Order of two Bloch levels at k = (1/2, 1/2, 0) in a body-centred orthorhombic lattice with space group Imm2

A particle in the infinite continuum has H = −∇² + V, with

V = −0.5 C₁ − 0.5 C₂ + 0.4 C₃
C₁ = cos x cos z
C₂ = cos y cos z
C₃ = sin 2z

The coordinates are the phases bᵢ·r of the conventional cell's reciprocal basis, so ∇² = ∂x² + 1.5∂y² + 0.5∂z², with energies in units of ħ²b₁²/2m. Reciprocal vectors G = (h, j, l) have integer entries with h + j + l even, and |G|² = h² + 1.5j² + 0.5l².

At Bloch vector k = (1/2, 1/2, 0), sector A is odd under (x, y, z) → (−x, −y, z). Sector B is even under (−x, −y, z). Bound their lowest levels, E_A and E_B, and Δ = E_B − E_A.

Bounds are rounded outwards (lower ones down, upper ones up). Percentages, and bounds on Δ for this V, come from the printed numbers.

Term by term V ≥ −(0.5×1 + 0.5×1 + 0.4×1) = −1.4, and subdividing the cell proves V ≥ v = −1.22.

Sector A has symmetrized waves of kinetic energy 0.625, 1.125, 1.125, …, of which twelve are needed.

function | kinetic energy t | mean square
f₁ = sin(x/2 + y/2) | 0.625 | 1/2
f₂ = sin(x/2 − y/2) sin z | 1.125 | 1/4
f₃ = sin(x/2 − y/2) cos z | 1.125 | 1/4
f₄ = sin(x/2 + y/2) sin 2z | 2.625 | 1/4
f₅ = sin(3x/2 + y/2) sin z | 3.125 | 1/4
f₆ = sin(3x/2 + y/2) cos z | 3.125 | 1/4
f₇ = sin(x/2 + 3y/2) sin z | 4.125 | 1/4
f₈ = sin(x/2 + 3y/2) cos z | 4.125 | 1/4
f₉ = sin(x/2 − y/2) sin 3z | 5.125 | 1/4
f₁₀ = sin(3x/2 + y/2) sin 3z | 7.125 | 1/4
f₁₁ = sin(x/2 + 3y/2) sin 3z | 8.125 | 1/4
f₁₂ = sin(x/2 + y/2) cos 4z | 8.625 | 1/4

C₁f₁ = −(1/2) f₃ + (1/2) f₆
C₂f₁ = (1/2) f₃ + (1/2) f₈
C₃f₁ = f₄
Vf₁ = 0.4 f₄ − 0.25 f₆ − 0.25 f₈
C₁f₄ = −(1/4) f₂ + (1/4) f₅ − (1/4) f₉ + (1/4) f₁₀
C₂f₄ = (1/4) f₂ + (1/4) f₇ + (1/4) f₉ + (1/4) f₁₁
C₃f₄ = (1/2) f₁ − (1/2) f₁₂
Vf₄ = 0.2 f₁ − 0.125 f₅ − 0.125 f₇ − 0.125 f₁₀ − 0.125 f₁₁ − 0.2 f₁₂

So f₁ has energy θ = 0.625, and squared couplings (after normalization) w₄ = 0.4²/2 = 0.08, w₆ = 0.25²/2 = 0.03125 and w₈ = 0.25²/2 = 0.03125. Orthogonal to f₁ and f₄, H ≥ t + v ≥ 1.125 − 1.22 = −0.095. So E = −0.096 is a lower bound if the Schur complement of H − E on f₁ and f₄ is nonnegative. Each other function lowers that by at most the product of its couplings over t + v − E, which leaves 1/2 × [[a, b], [b, c]], with
a = 0.721 − 0.03125/2.001 − 0.03125/3.001 ≥ 0.6949
c = 1.3605 − 0.0078125/2.001 − 0.0078125/3.001 − 0.0078125/6.001 − 0.0078125/7.001 − 0.02/7.501 ≥ 1.3489
b = 0.2
As a > 0 and ac ≥ b², E_A ≥ −0.096. From above, f₁ + u f₄ has energy (0.625 + 0.4 u + 1.3125 u²)/(1 + 0.5 u²), and u = −0.2 gives E_A ≤ 0.586.

Sector B starts at t = 0.625, 1.125, 1.125, …, of which twelve are needed.

function | t | mean square
g₁ = cos(x/2 + y/2) | 0.625 | 1/2
g₂ = cos(x/2 − y/2) cos z | 1.125 | 1/4
g₃ = cos(x/2 − y/2) sin z | 1.125 | 1/4
g₄ = cos(3x/2 − y/2) | 2.625 | 1/2
g₅ = cos(x/2 + y/2) cos 2z | 2.625 | 1/4
g₆ = cos(x/2 + y/2) sin 2z | 2.625 | 1/4
g₇ = cos(3x/2 + y/2) cos z | 3.125 | 1/4
g₈ = cos(x/2 − 3y/2) | 3.625 | 1/2
g₉ = cos(x/2 + 3y/2) cos z | 4.125 | 1/4
g₁₀ = cos(3x/2 − y/2) cos 2z | 4.625 | 1/4
g₁₁ = cos(x/2 − y/2) sin 3z | 5.125 | 1/4
g₁₂ = cos(x/2 − 3y/2) cos 2z | 5.625 | 1/4

C₁g₁ = (1/2) g₂ + (1/2) g₇
C₂g₁ = (1/2) g₂ + (1/2) g₉
C₃g₁ = g₆
Vg₁ = −0.5 g₂ + 0.4 g₆ − 0.25 g₇ − 0.25 g₉
C₁g₂ = (1/4) g₁ + (1/4) g₄ + (1/4) g₅ + (1/4) g₁₀
C₂g₂ = (1/4) g₁ + (1/4) g₅ + (1/4) g₈ + (1/4) g₁₂
C₃g₂ = (1/2) g₃ + (1/2) g₁₁
Vg₂ = −0.25 g₁ + 0.2 g₃ − 0.125 g₄ − 0.25 g₅ − 0.125 g₈ − 0.125 g₁₀ + 0.2 g₁₁ − 0.125 g₁₂

Here θ = 0.625, and w₂ = 0.5²/2 = 0.125, w₆ = 0.4²/2 = 0.08, w₇ = 0.25²/2 = 0.03125 and w₉ = 0.25²/2 = 0.03125. Keeping g₁ and g₂, with E = −0.136 below 1.125 − 1.22:
a = 0.761 − 0.08/1.541 − 0.03125/2.041 − 0.03125/3.041 ≥ 0.6834
c = 0.6305 − 0.02/0.041 − 0.046875/1.541 − 0.015625/2.541 − 0.0078125/3.541 − 0.02/4.041 − 0.0078125/4.541 ≥ 0.0972
b = −0.25
As a > 0 and ac ≥ b², E_B ≥ −0.136. From above, g₁ + u g₂ has energy (0.625 − 0.5 u + 0.5625 u²)/(1 + 0.5 u²), and u = 0.73 gives E_B ≤ 0.442.

So far −0.722 ≤ Δ ≤ 0.538, which leaves the order open. Now let P project on a sector's n functions of least kinetic energy, listed above or not. Ritz's upper bound ignores the rest. Schur's lower bound keeps the couplings to them, but lowers V to −1.22 among them. Aronszajn's lowers W = V + 1.22 ≥ 0 to WP(PWP)⁻¹PW, and also bounds the second level, which Temple's inequality needs.

sector | n | Ritz (upper) | Schur | Aronszajn | Temple | (upper − best lower)/splitting | time
A | 1 | 0.63 | −0.10 | −0.10 | no bound | 355% | 4 ms
A | 3 | 0.63 | 0.50 | 0.51 | 0.02 | 58% | 4 ms
A | 8 | 0.574 | 0.559 | 0.559 | 0.464 | 7.3% | 6 ms
A | 18 | 0.56428 | 0.56376 | 0.56377 | 0.55490 | 0.25% | 6 ms
A | 41 | 0.5638545 | 0.5638491 | 0.5638492 | 0.5636911 | 0.0026% | 9 ms
A | 93 | 0.56384973 | 0.56384969 | 0.56384969 | 0.56384804 | 1.9×10⁻⁵% | 23 ms
B | 1 | 0.63 | −0.26 | −0.16 | no bound | 384% | 4 ms
B | 3 | 0.43 | 0.30 | 0.32 | 0.10 | 53% | 4 ms
B | 8 | 0.374 | 0.352 | 0.353 | 0.275 | 10% | 4 ms
B | 18 | 0.35846 | 0.35786 | 0.35788 | 0.35268 | 0.28% | 5 ms
B | 41 | 0.357969 | 0.357949 | 0.357950 | 0.357664 | 0.0092% | 9 ms
B | 93 | 0.35795167 | 0.35795160 | 0.35795160 | 0.35794999 | 3.4×10⁻⁵% | 23 ms

Hence −0.20589813 ≤ Δ ≤ −0.20589802, and B is lower. Among all the levels at this k (uncertified), E_A is band 2 and E_B is band 1.

First-order perturbation theory gives Δ = 0, missing the splitting. Second order gives 0.625 − 0.08/2 − 0.03125/2.5 − 0.03125/3.5 ≈ 0.56357 for A, which is provably too low, by about 0.14% of |Δ|. For B it gives 0.625 − 0.125/0.5 − 0.08/2 − 0.03125/2.5 − 0.03125/3.5 ≈ 0.31357, which is provably too low, by about 22% of |Δ|.

With λV in place of V, the two unrounded second-order sums predict Δ ≈ −0.25 λ².

λ | predicted | certified Δ
−1 | −0.250 | [−0.206, −0.205]
0.25 | −0.0156 | [−0.0155, −0.0154]
0.5 | −0.0625 | [−0.0592, −0.0591]
1 | −0.250 | [−0.206, −0.205]
2 | −1.00 | [−0.589, −0.588]
4 | −4.00 | [−1.32, −1.31]